A one-dimensional mixture of three Bose gases and one Fermi gas with contact repulsion

Spinless particles fill an infinite line, with ħ = 1, total density 1 and pair potentials λc δ(x − x′). We bound the ground-state energy per particle, E, at λ = 0.05, 0.1, 0.5 and 2.

Species | Density | Mass | c with A | c with B | c with C | c with D
A (boson) | 0.2 | 1 | 2 | 2 | 1 | 0
B (boson) | 0.3 | 2 | 2 | 2 | 2 | 2
C (boson) | 0.2 | 0.5 | 1 | 2 | 3 | 3
D (fermion) | 0.3 | 2 | 0 | 2 | 3 | –

Bounds on E and e(γ) are rounded outwards (lower ones down, upper ones up). Gaps come from the printed numbers.

A Lieb–Liniger gas of density n, inverse mass μ and coupling g has the energy density μn³e(γ)/2, with γ = g/(μn). Here e rises from γ at weak coupling to π²/3, and is enclosed from its integral equation, at the unrounded γ. The lowest state of any symmetry is bosonic, so this is a lower bound for any set of species that share μ and g. Split H into such pieces, where the μ's of those that hold a species add to at most its 1/mass, and the g's of those that hold a pair to at most its λc. The pieces' energies add to a lower bound. Like fermions never meet, so their coupling counts as ∞.

λ | Piece | n | μ | g | γ | e(γ) ≥ | Energy
0.05 | ABC | 0.7 | 0.45 | 0.05 | 0.159 | 0.1335 | 0.01030
0.05 | BCD | 0.8 | 0.05 | 0.05 | 1.25 | 0.7557 | 0.00967
0.05 | CD | 0.5 | 0.027 | 0.05 | 3.70 | 1.521 | 0.00257
0.05 | A | 0.2 | 0.55 | 0.05 | 0.455 | 0.3377 | 0.00074
0.05 | D | 0.3 | 0.423 | ∞ | ∞ | 3.289 | 0.01878
So E ≥ 0.0420. Unused coupling: AB 0.05, BD 0.05, CD 0.05.
0.1 | ABC | 0.7 | 0.36 | 0.064 | 0.254 | 0.2038 | 0.01258
0.1 | BCD | 0.8 | 0.14 | 0.136 | 1.21 | 0.7398 | 0.02651
0.1 | AC | 0.4 | 0.3 | 0.0356 | 0.297 | 0.2337 | 0.00224
0.1 | CD | 0.5 | 0.034 | 0.0644 | 3.79 | 1.539 | 0.00327
0.1 | A | 0.2 | 0.34 | 0.1004 | 1.48 | 0.8526 | 0.00116
0.1 | D | 0.3 | 0.326 | ∞ | ∞ | 3.289 | 0.01447
So E ≥ 0.0602. Unused coupling: AB 0.136, AC 0.0004, BD 0.064, CD 0.0996.
0.5 | BCD | 0.8 | 0.5 | 1 | 2.50 | 1.211 | 0.1550
0.5 | AC | 0.4 | 0.83 | 0.5 | 1.51 | 0.8647 | 0.0230
0.5 | A | 0.2 | 0.17 | 0.5 | 14.7 | 2.560 | 0.0017
So E ≥ 0.179. Unused coupling: AB 1, CD 0.5.
2 | BCD | 0.8 | 0.5 | 4 | 10.0 | 2.310 | 0.2957
2 | AC | 0.4 | 1 | 1.97 | 4.93 | 1.756 | 0.0562
2 | C | 0.2 | 0.5 | 0.03 | 0.300 | 0.2360 | 0.0005
So E ≥ 0.352. Unused coupling: AA 2.03, AB 4, AC 0.03, CD 2.

From above, a group of species shares one Lieb–Liniger wavefunction, with μ averaged over its particles and g over its pairs. Groups that overlap are independent, and add the mean field λc n n′ for each two of their species. Separate domains divide the line; n is then the density inside one, and its energy is weighted by its share.

λ | Group | Domain (share) | n | μ | g | γ | e(γ) ≤ | Energy
0.05 | ABC | 1 (1) | 0.7 | 15/14 | 47/490 | 0.128 | 0.1096 | 0.02014
0.05 | D | 1 (1) | 0.3 | 0.5 | ∞ | ∞ | 3.290 | 0.02221
Mean field adds 0.01800, so E ≤ 0.0604.
0.1 | ABC | 1 (1) | 0.7 | 15/14 | 47/245 | 0.256 | 0.20511 | 0.03769
0.1 | D | 1 (1) | 0.3 | 0.5 | ∞ | ∞ | 3.2899 | 0.02221
Mean field adds 0.03600, so E ≤ 0.0959.
0.5 | A | 1 (0.5) | 0.4 | 1 | 1 | 2.50 | 1.212 | 0.0194
0.5 | D | 1 (0.5) | 0.6 | 0.5 | ∞ | ∞ | 3.290 | 0.0888
0.5 | BC | 2 (0.5) | 1 | 1.1 | 1.08 | 0.982 | 0.6303 | 0.1733
So E ≤ 0.282.
2 | A | 1 (0.41) | 20/41 | 1 | 4 | 8.20 | 2.166 | 0.0515
2 | D | 1 (0.41) | 30/41 | 0.5 | ∞ | ∞ | 3.290 | 0.1321
2 | B | 2 (0.3) | 1 | 0.5 | 4 | 8.00 | 2.147 | 0.1610
2 | C | 3 (0.29) | 20/29 | 2 | 6 | 4.35 | 1.654 | 0.1573
So E ≤ 0.502.

Method | λ = 0.05 | λ = 0.1 | λ = 0.5 | λ = 2
E ≥, pieces of one species (0.03 s per λ) | 0.0290 | 0.0341 | 0.055 | 0.072
E ≥, pieces of up to two species (0.09 s) | 0.0362 | 0.0486 | 0.121 | 0.210
E ≥, pieces of up to three species (0.1 s) | 0.0420 | 0.0602 | 0.179 | 0.352
E ≥, pieces of up to four species (0.1 s) | 0.0420 | 0.0602 | 0.179 | 0.352
E ≤, all independent | 0.0611 | 0.0982 | 0.376 | 1.353
E ≤, one group | 1.4805 | 1.4805 | 1.481 | 1.481
E ≤, all apart | 0.1231 | 0.1771 | 0.430 | 0.813
E ≤, best grouping | 0.0604 | 0.0959 | 0.282 | 0.502
best gap/upper bound | 30% | 37% | 37% | 30%